The Hartree–Fock weight in MgCl⁺, from energy moments

MgCl⁺ has a bond of 2.12 Å, with z pointing from Mg to Cl. Ĥ is the Coulomb Hamiltonian of 8 electrons (20 more are frozen) in 8 orbitals: 7σ² 8σ² 3π⁴ of Hartree–Fock (RHF) in cc-pVTZ, and the 4 virtual combinations closest to the ANO-RCC-MB space. Its rounded integrals define a finite-basis problem, not the continuum one. Energies are in mEh, with totals counted from E(RHF) = −658.927 Eh. The Fock levels are 7σ −1222 (88% on Cl), 8σ −665 (89% on Cl), 3π −621 (95% on Cl), 9σ −265 (96% on Mg), 4π −129 (95% on Mg) and 10σ 17 (81% on Mg). Percentages are uncertified weights of orbitals on atoms and, below, of vectors in excitations i → a of the RHF determinant (only the largest are listed).

ψ is the lowest of 492 ¹A₁ states (in C₂v), with energy E₀. Bound w = |⟨Φ|ψ⟩|², for the RHF determinant Φ, from its Lanczos coefficients a_k (diagonal) and b_k, which encode its energy moments, and a sharp floor under the second level. Bounds are rounded outwards. Widths are taken from the printed bounds; other table entries, intermediate steps and diagnostics use unrounded values.

As exceptions, (V/D)², the share of the variance and the share of the slack come from the printed numbers.

The second ¹A₁ level (87% 8σ → 9σ), rounded down, is β = 182. A verified Cholesky factorization of Ĥ − β plus a rank-one term proves that only ψ lies below it (this step needs the whole matrix, and is not timed below). So w is Φ's whole weight below 182. These are the heaviest excitations in ψ, each with the norm V and mean energy D of its part of ĤΦ, and the first-order weight (V/D)² (all uncertified):
excitation | coupling V | energy D | (V/D)² | weight in ψ
8σ 3π → 9σ 4π | 40 | 843 | 0.0023 | 0.0037
8σ 3π → 4π 10σ | 40 | 932 | 0.0018 | 0.0025
3π² → 4π² | 38 | 932 | 0.0017 | 0.0022
8σ → 9σ | 0 | – | 0 | 0.0017
8σ² → 9σ 10σ | 26 | 869 | 0.00090 | 0.0016

Their V² make up 48% of the variance, b₁² = 105.11². With a₁ = 0, Cantelli's inequality gives w ≥ 182²/(182² + 105.11²) ≈ 0.749. Next, a₂ = 1208.47, so the Ritz values are 604.235 ∓ √(604.235² + 105.11²) = −9.07 and 1217.54. As E₀ is below the first, averaging (Ĥ − 1217.54)² in Φ gives w ≤ (105.11² + 1217.54²)/1226.61² ≈ 0.993 (Gauss). For the other side, the pivots of the Lanczos matrix minus β start from d₁ = −182, with d₂ = 1208.47 − 182 + 105.11²/182 = 1087.2. Closing the chain with a* = β + b₂²/d₂ = 182 + 614.69²/1087.2 = 529.5 makes β an eigenvalue, with the levels −20.4, 182 and 1576.4 (Gauss–Radau) and the lowest eigenvector (1, −0.1940, 0.2168). No spectrum with these moments has less weight below β (Chebyshev–Markov–Stieltjes), so w ≥ 1/(1 + 0.1940² + 0.2168²) ≈ 0.921.

Repeating this for 10 steps (2 ms to find a_k and b_k), the lowest levels also enclose E₀ (Lehmann, Ritz). The last column uses the uncertified w = 0.98173:
k | a_k | b_k | d_k | a* | E₀ ≥ | E₀ ≤ | w ≥ | w ≤ | width/(1 − w)
1 | 0 | 105 | −182 | 121 | −60.8 | 0 | 0.749 | 1 | 14
2 | 1208 | 615 | 1087 | 530 | −20.4 | −9.0 | 0.921 | 0.993 | 3.9
3 | 1827 | 970 | 1297 | 908 | −14.5 | −10.8 | 0.960 | 0.989 | 1.6
4 | 2883 | 1613 | 1975 | 1500 | −12.9 | −11.3 | 0.972 | 0.987 | 0.82
5 | 3560 | 2102 | 2061 | 2325 | −12.42 | −11.61 | 0.9769 | 0.9851 | 0.45
6 | 4696 | 2480 | 2371 | 2777 | −12.23 | −11.76 | 0.9788 | 0.9842 | 0.30
7 | 5510 | 2878 | 2733 | 3214 | −12.14 | −11.85 | 0.9798 | 0.9834 | 0.20
8 | 5990 | 2927 | 2776 | 3267 | −12.09 | −11.91 | 0.9804 | 0.9828 | 0.13
9 | 6142 | 2515 | 2875 | 2383 | −12.050 | −11.955 | 0.9808 | 0.9824 | 0.088
10 | 5041 | 2025 | 2658 | 1724 | −12.022 | −11.975 | 0.98127 | 0.98207 | 0.044

At k = 3, 75% of the slack is in the lower bound, whose spectrum puts 0.033 at 182. The true second level has 0.0019, and the heaviest excited levels have 0.0051 at 281 (83% 3π → 4π), 0.0029 at 641 (28% 8σ² → 9σ²) and 0.0028 at 760 (45% 8σ 3π → 9σ 4π), uncertified. Lowering β to 85 or 27 would leave w ≥ 0.896 or 0.615. Knowing E₀ = −12.00 would give Eckart's w ≥ 182/194.00 ≈ 0.938, and Gordon's w ≤ 1/(1 + (12.00/105.11)²) ≈ 0.988, and then [0.973, 0.985] at k = 2, [0.9792, 0.9831] at k = 3 and [0.9806, 0.9825] at k = 4.

Varying Mg–Cl, with new orbitals each time:
Mg–Cl | b₁ | a₂ | b₂ | β | w ≥ (Cantelli) | w at k = 2 | w later | heaviest excitation
1.80 Å | 103 | 1354 | 638 | 222 | 0.824 | [0.951, 0.995] | [0.9852, 0.9895] at k = 5 | 0.28% 8σ 3π → 9σ 4π
2.12 Å | 105 | 1208 | 615 | 182 | 0.749 | [0.921, 0.993] | [0.9798, 0.9834] at k = 7 | 0.37% 8σ 3π → 9σ 4π
2.50 Å | 110 | 988 | 586 | 127 | 0.573 | [0.826, 0.989] | [0.9610, 0.9648] at k = 10 | 0.65% 8σ² → 9σ 10σ
2.90 Å | 116 | 767 | 568 | 80 | 0.322 | [0.602, 0.979] | [0.8987, 0.9037] at k = 13 | 3.2% 8σ² → 9σ²
3.40 Å | 128 | 557 | 555 | 51 | 0.137 | [0.331, 0.955] | [0.7394, 0.7440] at k = 14 | 15% 8σ² → 9σ²

So w falls at each step from 1.80 Å to 3.40 Å.